Stability against breakup of a biexciton with hole masses 3 and 1 and electron mass 1 in a plane

Four point charges move in a continuous plane, with H = Σ pᵢ²/2mᵢ + Σᵢ<ⱼ qᵢqⱼ/rᵢⱼ and ħ = 1. Particles 1 to 4 have charges +1, +1, −1, −1 and masses 3, 1, 1, 1. E is the bottom of the spectrum, at zero total momentum, with identical particles symmetric in space. Labels such as 13 name groups of particles. Is there a bound state, and by how much?

All bounds are rounded outwards (lower ones down, upper ones up), with T and the required −V rounded up. Percentages come from the printed numbers and, except the first trial function's, are rounded down.

By the HVZ theorem the continuum starts at the lowest breakup into two fragments. A trial energy proves binding only against lower bounds on those. A fragment with no attraction counts as 0, and a pair with attraction −g/r and ν = 1/mᵢ + 1/mⱼ has −2g²/ν. Triples are bounded below by a verified local energy (Barta) or by their pairs. Upper bounds come from Gaussians or from their own breakups. Rounded outwards:
13, 14: g = 1, ν = 4/3, energy −1.5
23, 24: g = 1, ν = 2, energy −1
123, 124: [−1.52850, −1.52014], at least 1.3% below its pair 13
134: [−1.68758, −1.67063], at least 11% below its pair 13
234: [−1.12963, −1.12158], at least 12% below its pair 23

The breakups, up to symmetry, are:
fragments | their charges | energy
13 + 24 | 0, 0 | −2.5
134 + 2 | −1, +1 | [−1.68758, −1.67063]
123 + 4 | +1, −1 | [−1.52850, −1.52014]
234 + 1 | −1, +1 | [−1.12963, −1.12158]
12 + 34 | +2, −2 | 0
The lowest is 13 + 24.

A first trial function is exp(−Σ aᵢⱼrᵢⱼ²), with a₁₃ = a₁₄ = 0.40, a₂₃ = a₂₄ = 0.16 and the rest zero. Its kinetic energy is Σaν ≈ (2 × 0.40 × 4/3 + 2 × 0.16 × 2) ≈ 1.707. Each ⟨1/r⟩ is √(2π/Ω), where Ω is the pair's resistance in a network of conductances aᵢⱼ: Ω₁₂ = 4.375, Ω₁₃ = Ω₁₄ = 2.143, Ω₂₃ = Ω₂₄ = 4.018, Ω₃₄ = 3.571. The potential energy is 1.198 − 2 × 1.712 − 2 × 1.251 + 1.326 ≈ −3.402. The total, about −1.695, is 32% short of −2.50000.

Sums of such Gaussians, symmetrized and with every aᵢⱼ locally optimized as a random search adds terms, under a growing cap on their widths, give in ball arithmetic the upper bounds U. Margins are relative, and rounded down.
Gaussians | U | margin below −2.50000 | seconds
1 | −2.033 | −18.7% | 0.02
3 | −2.488 | −0.480% | 0.06
8 | −2.682 | 7.28% | 0.2
20 | −2.73802 | 9.52% | 0.6
60 | −2.75056 | 10.0% | 2.0
200 | −2.75165 | 10.0% | 9.3

U first passes −2.50000 with eight Gaussians. The system is bound, by at least 0.251. A separate splitting of H into triples gives E ≥ −3.2367, so the binding energy is at most 0.737.

In the last trial state (⟨1/r⟩ is rounded so as to raise the energy, and ⟨r⟩ is uncertified):
pairs | qᵢqⱼ | ⟨1/r⟩ | ⟨r⟩ | ⟨r⟩ of the pair alone
12 | +1 | 1.0687 | 1.42 | –
13, 14 | −1 | 2.2264 | 0.988 | 0.667
23, 24 | −1 | 1.6065 | 1.23 | 1.00
34 | +1 | 1.0941 | 1.44 | –
Its potential energy is thus V ≤ −5.5030, and its kinetic energy is found to be T ≤ 1.2885/m₁ + 0.56854/m₂ + 0.87682/m₃ + 0.87682/m₄. For other masses the same state, best dilated, gives E ≤ −V²/(4T). That proves binding if it's below each breakup whose fragments don't have opposite charges, since a 1/r tail binds any that do. For example:
change | T | E ≤ | those breakups ≥ | verdict
m₁ × 0.8 | 2.8591 | −2.6479 | −2.4118 (13 + 24) | bound
m₁ × 1.25 | 2.6658 | −2.8399 | −2.5790 (13 + 24) | bound
m₂ × 0.8 | 2.8939 | −2.6161 | −2.3889 (13 + 24) | bound
m₂ × 1.25 | 2.6380 | −2.8698 | −2.6112 (13 + 24) | bound
m₃ × 0.8 | 2.9709 | −2.5483 | −2.3889 (14 + 23) | bound
m₃ × 1.25 | 2.5764 | −2.9385 | −2.7648 (13 + 24) | bound
m₃ and m₄ × 0.8 | 3.1901 | −2.3732 | −2.1521 (13 + 24) | bound
m₃ and m₄ × 1.25 | 2.4010 | −3.1531 | −2.8759 (13 + 24) | bound
At the original masses it's enough that −V ≥ 5.2457 > √(4 × 2.7517 × 2.50000). The repulsions add up to at most 2.163 and can only raise thresholds, so they could all be 11% stronger.